Lower bounds from smaller clusters, for d d d̄ K⁻

Four point charges move in continuous three-dimensional space, with H = Σ pᵢ²/2mᵢ + Σᵢ<ⱼ qᵢqⱼ/rᵢⱼ and ħ = 1. Particles 1 to 4 are d, d, d̄, K⁻, with charges +1, +1, −1, −1 and masses 17.75, 17.75, 17.75, 4.672 in muon masses, so that energies are in muonic hartree. Only Coulomb forces act, and nothing decays. E is the bottom of the spectrum, at zero total momentum, with identical particles symmetric in space. Labels such as 13 name groups of particles. Bound E by splitting H.

Bounds are rounded outwards (lower ones down, upper ones up), with the hydrogen molecules' inverse masses and each ν in the sums over pairs rounded down. Gaps, and percentages of them, come from the printed numbers.

If H is split into pieces, E is at least the sum of their ground energies. An attraction −g/r with kinetic energy νk²/2, where the momentum k is conjugate to the separation, has the ground energy −g²/(2ν). An isolated pair has ν = 1/mᵢ + 1/mⱼ:
attracting pairs | g | ν | energy alone
13, 23 | 1 | 1/17.75 + 1/17.75 | −4.438
14, 24 | 1 | 1/17.75 + 1/4.672 | −1.849

Drop the repulsions (12, 34) and divide each particle's kinetic energy equally among its attractions. Rounded down, the pairs get ν₁₃ = ν₂₃ = 0.05633; ν₁₄ = ν₂₄ = 0.1351, so E ≥ −½[2 × 1/0.05633 + 2 × 1/0.1351] ≥ −25.155. Better, particle 1 gives all to 13; 2 gives all to 23; 3 gives 0.5 to 13 and 0.5 to 23; 4 gives 0.5 to 14 and 0.5 to 24. Then ν₁₃ = ν₂₃ = 0.08450; ν₁₄ = ν₂₄ = 0.1070, and E ≥ −½[2 × 1/0.08450 + 2 × 1/0.1070] ≥ −21.181.

At zero total momentum p₁ can be eliminated, and any combination Σcₙpₙ with cⱼ − cᵢ = 1 (and c₁ = 0) is conjugate to the separation of i and j. A semidefinite program picks
k₁₃ = 0.686p₂ + p₃ + 0.465p₄, ν₁₃ = 0.097
k₁₄ = 0.259p₂ + 0.176p₃ + p₄, ν₁₄ = 0.1579
k₂₃ = −0.686p₂ + 0.314p₃ − 0.221p₄, ν₂₃ = 0.097
k₂₄ = −0.259p₂ − 0.084p₃ + 0.741p₄, ν₂₄ = 0.1579
To three decimals, Σνk² is 0.112p₂² + 0.113p₃² + 0.27p₄² + 0.113p₂·p₃ + 0.112p₂·p₄ + 0.113p₃·p₄, and twice the kinetic energy is 0.113p₂² + 0.113p₃² + 0.27p₄² + 0.113p₂·p₃ + 0.113p₂·p₄ + 0.113p₃·p₄. Unrounded, the latter minus the former is positive semidefinite. So E ≥ −½[2 × 1/0.097 + 2 × 1/0.1579] ≥ −16.643.

A triple can also keep part of a repulsion. Each takes a positive part of the kinetic form, which fixes its three ν (rounded here, with their shares of the isolated values; the rest of each is spent in triples that lack that pair). Its energy is at least inf (hφ)/φ for its Hamiltonian h and any φ > 0 (Barta). Here log φ is a polynomial of 255 terms in compactified distances, and Bernstein expansions verify the infimum. With optimized shares:
134 (and likewise 234): potential −0.35/r₁₃ − 0.58/r₁₄ + 0.5/r₃₄, with ν₁₃ = 0.04394 (39%), ν₁₄ = 0.10838 (40%), ν₃₄ = 0.02829 (10%). Its pair 14 alone would have −1.552, and the triple is above −1.5641.
123: potential −0.65/r₁₃ − 0.65/r₂₃ + 0.74/r₁₂, with ν₁₃ = 0.06787 (60%), ν₂₃ = 0.06787 (60%), ν₁₂ = 0.01452 (13%). Its pair 13 alone would have −3.113, and the triple is above −3.1448.
124: potential −0.42/r₁₄ − 0.42/r₂₄ + 0.26/r₁₂, with ν₁₄ = 0.1370 (51%), ν₂₄ = 0.1370 (51%), ν₁₂ = 0.0012 (1.1%). Its pair 14 alone would have −0.6438, and the triple is above −1.0561.
So E ≥ −2 × 1.5641 − 3.1448 − 1.0561 ≥ −7.330.

Alternatively, keep all six forces. At each distance R of its nuclei, a hydrogen molecule's electrons lie above the clamped curve W(R), which includes 1/R and is bounded below separately. Let −ε(s) be the resulting lower bound on the nuclear motion sk²/2 + W, so that ε(0) = 1.1746. Let 3 and 4 play the molecule's electrons, with an inverse mass of at least a = 0.05633, and keep only the relative motion of 1 and 2, whose inverse masses, rounded down, add up to ν = 0.11266. Scaling gives s = ν/a ≥ 2, and E ≥ −ε/a = −1.0118/0.05633 ≥ −17.963. Better, give a share θ of the whole potential to this molecule, with a = 0.05633, and the rest to a second, of opposite charges, in which 1 and 2 play the electrons, with inverse mass b = 0.0552. What is left lets the nuclei vibrate with s = (0.11266 − 2b)/a ≥ 0.04 and (0.27033 − 2a)/b ≥ 2.8. So E ≥ −1.1181θ²/a − 1.0118(1 − θ)²/b, whose maximum, near θ = 0.480, is at least −9.530. The value ε = 1.0118 isn't set by the well, but is all that is proved about W beyond R = 170.

From above, 200 correlated Gaussians give E ≤ −6.521, in ball arithmetic. Relative to that energy:
pieces | E ≥ | gap | seconds
pairs, equal shares | −25.155 | 286% | –
pairs, tuned shares | −21.181 | 225% | –
pairs, mixed momenta | −16.643 | 155% | 0.03
triples | −7.330 | 12% | 65
one hydrogen molecule | −17.963 | 175% | –
two hydrogen molecules | −9.530 | 46% | –
Thus −7.330 ≤ E ≤ −6.521, from the row for triples. Triples close 92% of the gap that pairs leave.

The rest is uncertified. The triples' own trial energies add up to −7.270, so up to about 7.4% of their gap comes from bounding them, and the rest from the splitting. With the repulsions dropped, the best triples would give about −16.2. In the Gaussian state the repulsion is 3.04 (12) and 2.47 (34), or 54% of the pairs' gap of 10.122. Each triple's mean in that state exceeds its bound. The last column is the loss, relative to |E|, of the best splitting without that triple and its copies.
triple | mean | excess, over all copies | loss without it
134 (×2) | −1.3342 | 0.4598 | 46%
123 | −3.0031 | 0.1417 | 45%
124 | −0.8496 | 0.2065 | 11%

The relaxations' optimal ⟨1/r⟩, beside the Gaussian state's:
pairs | coupling | pairs' optimum | triples' optimum | Gaussians
12 | +1 | dropped | 2.4 | 3.04
13, 23 | −1 | 10.3 | 6.1 | 6.18
14, 24 | −1 | 6.33 | 3.3 | 3.10
34 | +1 | dropped | 1.8 | 2.47